Pairing of 26 active neutrons in the orbits above ¹³²Sn: quasi-spin bounds

Above a frozen core, the model keeps six levels (f7/2, p3/2, p1/2, h9/2, f5/2, i13/2) at ε = 0, 0.9, 1.4, 1.6, 2, 2.7 MeV, with room for Ω = 4, 2, 1, 5, 3, 7 time-reversed pairs. All 26 neutrons are paired (seniority 0). With p_j pairs in level j, and S₊ = Σ S_j₊ creating a pair in any state,
H = 1.8 p₂ + 2.8 p₃ + 3.2 p₄ + 4 p₅ + 5.4 p₆ − G S₊S₋, G = 0.06 MeV.
Bound the lowest energy E in this sector.

Bounds are rounded outwards (lower ones down, upper ones up), and the terms that go into them to the safe side. Gaps come from the printed numbers, unless stated otherwise.

The levels are quasi-spins 2, 1, 1/2, 5/2, 3/2, 7/2, with S_j₊S_j₋ = p_j(Ω_j − p_j + 1). The Fermi sea p = (4, 2, 1, 5, 1, 0) gives E ≤ 26.4 − 0.06·(4·1 + 2·1 + 1·1 + 5·1 + 1·3) = 25.5. The total quasi-spin is ≤ 11, so its Casimir gives S₊S₋ ≤ 13·10 = 130 and E ≥ 26.4 − 0.06·130 = 18.6. The state φ that attains 130 fills each level to 13/22, and has energy (13/22)·72.2 − 7.8 ≤ 34.864.

Schur complement. The state φ draws 13 of 22 places without replacement, so its energy variance is (13·9/21)·[317.64/22 − (72.2/22)²] ≤ 20.4352. Orthogonal to φ the quasi-spin is ≤ 10, so S₊S₋ ≤ 12·9 and H ≥ 26.4 − 0.06·108 = 19.92. With φ's energy rounded down, the lower root of (34.8636 − E)(19.92 − E) = 20.4352 gives E ≥ 18.658.

Pair vibrations (RPA). Close the lowest five levels, with 15 pairs and energy 34.4. Let b = S_j₋/√Ω_j above and S_j₊/√Ω_j below. Then b†b is at most the number of excitations and [b, b†] ≤ 1, so Bogoliubov's sum of squares for true bosons, if stable, still bounds H from below. Give the bosons the coupling 0.05, and bound the other 0.01 of G by the Casimir. The modes solve
4/z + 2/(z − 1.8) + 1/(z − 2.8) + 5/(z − 3.2) + 3/(z − 4) + 7/(5.4 − z) = 1/0.05.
At z = 4.48 the left side is at most 0.8929 + 0.7463 + 0.5953 + 3.9063 + 6.2500 + 7.6087 < 1/0.05, so this chemical potential is stable, and the roots below that are ≤ 0.1762, 1.89, 2.8332, 3.4742 and 4.48. Their shifts from the closed levels give the zero-point energy, and the two missing pairs count at the chemical potential, so E ≥ 34.4 − 2·4.48 − (0.1762 − 0) − (1.89 − 1.8) − (2.8332 − 2.8) − (3.4742 − 3.2) − (4.48 − 4) − 0.01·130 ≥ 23.086.

Barta. No off-diagonal element of H is positive, so E is at least the least local energy Hψ/ψ of any ψ > 0. With the amplitude Π x_j^p_j on each placement of the 13 pairs, Hψ/ψ = Σ 2ε_j p_j − G[13 + (Σ p_j/x_j)(Σ (Ω_j − p_j) x_j)]. For x = 1, 0.644, 0.555, 0.555, 0.225, 0.12, the five lowest of the 545 fillings p and the highest are
(1, 2, 0, 0, 3, 7): 53.4 − 0.06·(13 + 75.7723·6.33) ≥ 23.841
(3, 0, 0, 0, 3, 7): 49.8 − 0.06·(13 + 74.6667·5.618) ≥ 23.851
(2, 1, 0, 0, 3, 7): 51.6 − 0.06·(13 + 75.2195·5.974) ≥ 23.858
(4, 2, 1, 5, 1, 0): 26.4 − 0.06·(13 + 22.3609·1.29) ≥ 23.889
(4, 2, 1, 3, 3, 0): 28 − 0.06·(13 + 27.6462·1.95) ≥ 23.985
(0, 1, 1, 5, 3, 3): 48.8 − 0.06·(13 + 50.697·5.124) ≥ 32.433
So E ≥ 23.841.

Cauchy–Schwarz. Here the hole ordering S₊S₋ = S₋S₊ + 4 does better. With weights w = 0.06, 0.05, 0.04, 0.27, 0.23, 0.35 of sum 1, S₋S₊ ≤ Σ S_j₋S_j₊/w_j, so H ≥ Σ f_j(p_j) − 0.24 with convex f_j:
f₁ = −(0.06/0.06)(p + 1)(4 − p), increments −2.000, 0, 2.000, 4.000
f₂ = 1.8 p − (0.06/0.05)(p + 1)(2 − p), increments 1.800, 4.200
f₃ = 2.8 p − (0.06/0.04)(p + 1)(1 − p), increments 4.300
f₄ = 3.2 p − (0.06/0.27)(p + 1)(5 − p), increments 2.533, 2.978, 3.422, 3.867, 4.311
f₅ = 4 p − (0.06/0.23)(p + 1)(3 − p), increments 3.739, 4.261, 4.783
f₆ = 5.4 p − (0.06/0.35)(p + 1)(7 − p), increments 4.543, 4.886, 5.229, 5.571, 5.914, 6.257, 6.600
The 13 smallest increments end at 4.300 (next: 4.311) and give p = (4, 2, 1, 4, 2, 0), so E ≥ 0 + 3.6 + 2.8 + 11.6888 + 7.2173 − 1.2 − 0.24 ≥ 23.866.

The projected BCS state (S₁₊ + 0.58 S₂₊ + 0.35 S₃₊ + 0.26 S₄₊ + 0.093 S₅₊ + 0.025 S₆₊)¹³|0⟩/13! has a squared norm of about 1.36×10⁻⁹, the t¹³ coefficient of (1 + t)⁴ (1 + 0.3364 t)² (1 + 0.1225 t) (1 + 0.0676 t)⁵ (1 + 0.008649 t)³ (1 + 0.000625 t)⁷. It has ⟨p⟩ ≈ 3.97, 1.95, 0.939, 4.46, 1.35, 0.320 and, from unrounded values, Σ 2ε_j⟨p_j⟩ ≤ 27.57109 and ⟨S₊S₋⟩ ≥ 44.7019, so E ≤ 27.57109 − 0.06·44.7019 ≤ 24.8890. Barta's least and greatest local energies Hψ/ψ for a converged ψ > 0 (545 components, 30 ms) give 24.8617 ≤ E ≤ 24.8618, with ⟨p⟩ ≈ 3.97, 1.96, 0.940, 4.48, 1.34, 0.320. That upper bound is a gain of 0.6382 MeV on the sea, of which this projected state misses 4.3%.

The column G = 0.06 gives the gap from each lower bound above to 24.8618, as a share of that gain. The other two use their own gains, and retuned, unrounded bounds.
method | G = 0.015 | G = 0.06 | G = 0.24 | time
Casimir | 8137% | 981% | 85% | <1 ms
Schur | 12259% | 972% | 60% | <1 ms
bosons | 32% | 278% | 55% | 0.2 s
Barta | 548% | 160% | 8.0% | 80 ms
Cauchy–Schwarz | 888% | 156% | 50% | 90 ms